A wire network of seven cells at flux 1/12 per square

1 2 3 ·
4 5 3 ·
4 3 3 6
7 3 6 6

Equal digits mark the unit squares of one cell, and thin wires follow the cells' outlines. With f = 1/12 flux quanta per square, bound the lowest eigenvalue λ of (−i d/ds − a)², where a is the vector potential along a wire and junctions are Kirchhoff. In a superconductor, λ sets the Little–Parks shift of Tc.

Bounds are rounded outwards (lower ones down, upper ones up). Percentages come from the printed bounds.

From the picture's lower left corner, the junctions are at A(1, 4), B(2, 4), C(0, 3), D(1, 3), E(2, 3), F(1, 2), G(3, 2), H(0, 1), I(1, 1), J(1, 0), K(2, 0). A ring of length P whose flux is δ from an integer costs at least (2πδ/P)². Share out each wire's kinetic energy among rings:

cells enclosed | wires | P | flux | level | share | share×level ≥
1 | AC AD CD | 4 | 1/12 | π²/576 | 3/10 | 0.0051
2 | AB AD BE DE | 4 | 1/12 | π²/576 | 1/10 | 0.0017
5 | DE DF EF | 4 | 1/12 | π²/576 | 1/10 | 0.0017
6 | GK GK′ | 8 | 1/4 | π²/256 | 3/5 | 0.0231
7 | HI HJ IJ | 4 | 1/12 | π²/576 | 2/5 | 0.0068
3, 5 | BE BG DE DF FI GK IJ JK | 12 | 1/2 | π²/144 | 1/5 | 0.0137
3, 7 | BE BG EF FI GK HI HJ JK | 14 | 1/2 | π²/196 | 1/10 | 0.0050
4, 5 | CD CH DE EF FI HI | 8 | 1/4 | π²/256 | 1/10 | 0.0038
1, 2, 5 | AB AC BE CD DF EF | 8 | 1/4 | π²/256 | 1/5 | 0.0077
2, 3, 5 | AB AD BG DF FI GK IJ JK | 12 | 7/12 | 25π²/5184 | 1/10 | 0.0047
2, 4, 5 | AB AD BE CD CH EF FI HI | 10 | 1/3 | π²/225 | 1/5 | 0.0087
3, 6, 7 | BE BG EF FI GK′ HI HJ JK | 16 | 3/4 | π²/1024 | 1/10 | 0.0009
1, 4, 5, 7 | AC AD CH DE EF FI HJ IJ | 12 | 5/12 | 25π²/5184 | 1/10 | 0.0047
1, 2, 4, 5, 7 | AB AC BE CH EF FI HJ IJ | 12 | 1/2 | π²/144 | 1/10 | 0.0068
1, 2, 3, 4, 5, 6 | AB AC BG CH GK′ HI IJ JK | 16 | 13/12 | π²/9216 | 1/10 | 0.0001
1, 2, 3, 4, 5, 6, 7 | AB AC BG CH GK′ HJ JK | 16 | 7/6 | π²/2304 | 1/5 | 0.0008

No wire's shares may exceed 1 in all, and each wire collects share×level from every ring through it. The phase θ is for later.

wire | cells beside it | ℓ | θ = 2πf∫x dy | share used | cost per probability
AB | 2 | 1 | 0 | 1 | 0.0017 + 0.0077 + 0.0047 + 0.0087 + 0.0068 + 0.0001 + 0.0008 = 0.0305
AC | 1 | 2 | 0 | 1 | 0.0051 + 0.0077 + 0.0047 + 0.0068 + 0.0001 + 0.0008 = 0.0252
AD | 1, 2 | 1 | −π/6 | 4/5 | 0.0051 + 0.0017 + 0.0047 + 0.0087 + 0.0047 = 0.0249
BE | 2, 3 | 1 | −π/3 | 1 | 0.0017 + 0.0137 + 0.0050 + 0.0077 + 0.0087 + 0.0009 + 0.0068 = 0.0445
BG | 3 | 3 | −π | 4/5 | 0.0137 + 0.0050 + 0.0047 + 0.0009 + 0.0001 + 0.0008 = 0.0252
CD | 1, 4 | 1 | 0 | 4/5 | 0.0051 + 0.0038 + 0.0077 + 0.0087 = 0.0253
CH | 4 | 2 | 0 | 4/5 | 0.0038 + 0.0087 + 0.0047 + 0.0068 + 0.0001 + 0.0008 = 0.0249
DE | 2, 5 | 1 | 0 | 3/5 | 0.0017 + 0.0017 + 0.0137 + 0.0038 + 0.0047 = 0.0256
DF | 4, 5 | 1 | −π/6 | 3/5 | 0.0017 + 0.0137 + 0.0077 + 0.0047 = 0.0278
EF | 3, 5 | 2 | −π/3 | 1 | 0.0017 + 0.0050 + 0.0038 + 0.0077 + 0.0087 + 0.0009 + 0.0047 + 0.0068 = 0.0393
FI | 3, 4 | 1 | −π/6 | 1 | 0.0137 + 0.0050 + 0.0038 + 0.0047 + 0.0087 + 0.0009 + 0.0047 + 0.0068 = 0.0483
GK | 3, 6 | 3 | −5π/6 | 1 | 0.0231 + 0.0137 + 0.0050 + 0.0047 = 0.0465
GK′ | 6 | 5 | −4π/3 | 1 | 0.0231 + 0.0009 + 0.0001 + 0.0008 = 0.0249
HI | 4, 7 | 1 | 0 | 1 | 0.0068 + 0.0050 + 0.0038 + 0.0087 + 0.0009 + 0.0001 = 0.0253
HJ | 7 | 2 | 0 | 1 | 0.0068 + 0.0050 + 0.0009 + 0.0047 + 0.0068 + 0.0008 = 0.0250
IJ | 3, 7 | 1 | −π/6 | 1 | 0.0068 + 0.0137 + 0.0047 + 0.0047 + 0.0068 + 0.0001 = 0.0368
JK | 3 | 1 | 0 | 4/5 | 0.0137 + 0.0050 + 0.0047 + 0.0009 + 0.0001 + 0.0008 = 0.0252

The cheapest wire bounds the whole, so λ ≥ 0.0249, set by AD, CH and GK′. From above, London's trial state has constant modulus. If its phase winds (0, 0, 1, 0, 0, 0, 0) times around the cells, its loop currents 2πj obey Kirchhoff's equations, with lengths as resistances and winding − flux as the source:

4j₁ − j₂ − j₄ = −1/12
−j₁ + 4j₂ − j₃ − j₅ = −1/12
−j₂ + 12j₃ − j₄ − 2j₅ − 3j₆ − j₇ = 1 − 5/12
−j₁ − j₃ + 6j₄ − j₅ − j₇ = −1/6
−j₂ − 2j₃ − j₄ + 4j₅ = −1/12
−3j₃ + 8j₆ = −1/4
−j₃ − j₄ + 4j₇ = −1/12

Thus j ≈ (−0.036070, −0.026129, 0.033970, −0.034816, −0.019085, −0.018511, −0.021045), and Σj×(right side) ≈ 0.038774. Times 4π², over the total length 29, this gives λ ≤ 0.05279. The windings (0, 0, 0, 0, 0, 0, 0) give the next-lowest value, 0.1256.

Solving on each wire gives an exact count. The levels below k² number Σ⌊kℓ/π⌋ plus the negative pivots of the Hermitian matrix with diagonal Σ cot kℓ and off-diagonals −Σexp(iθ)/sin kℓ.

Here every kℓ is below π, so only the pivots count.

k | pivots, A to K | count
0.2253 | 10.8, 8.12, 7.90, 11.3, 5.48, 5.68, 2.22, 7.02, 5.96, 4.58, 0.0026 | 0
0.2254 | 10.8, 8.11, 7.89, 11.3, 5.48, 5.68, 2.22, 7.01, 5.96, 4.58, −0.0031 | 1

The count gives 0.050760 ≤ λ ≤ 0.050806. The rings reach 49% of that upper bound, and London's exceeds it by 3.9%.

The three methods at this and other fields:

flux f | rings' bound, best shares | λ | London's bound | windings
1/16 | 0.0252 | 0.0517 to 0.0518 | 0.0574 | (0, 0, 1, 0, 0, 0, 0)
1/12 | 0.0266 | 0.050760 to 0.050806 | 0.0528 | (0, 0, 1, 0, 0, 0, 0)
1/8 | 0.0385 | 0.0847 to 0.0848 | 0.0908 | (0, 0, 1, 0, 0, 0, 0)
3/16 | 0.0503 | 0.122 to 0.123 | 0.155 | (0, 0, 1, 1, 0, 1, 0)
1/4 | 0.0449 | 0.0876 to 0.0877 | 0.175 | (0, 0, 1, 1, 0, 1, 0)
3/8 | 0.0240 | 0.0697 to 0.0698 | 0.221 | (0, 1, 2, 1, 0, 1, 0)
1/2 | 0.0593 | 0.153 to 0.154 | 0.336 | (0, 1, 3, 1, 0, 1, 1)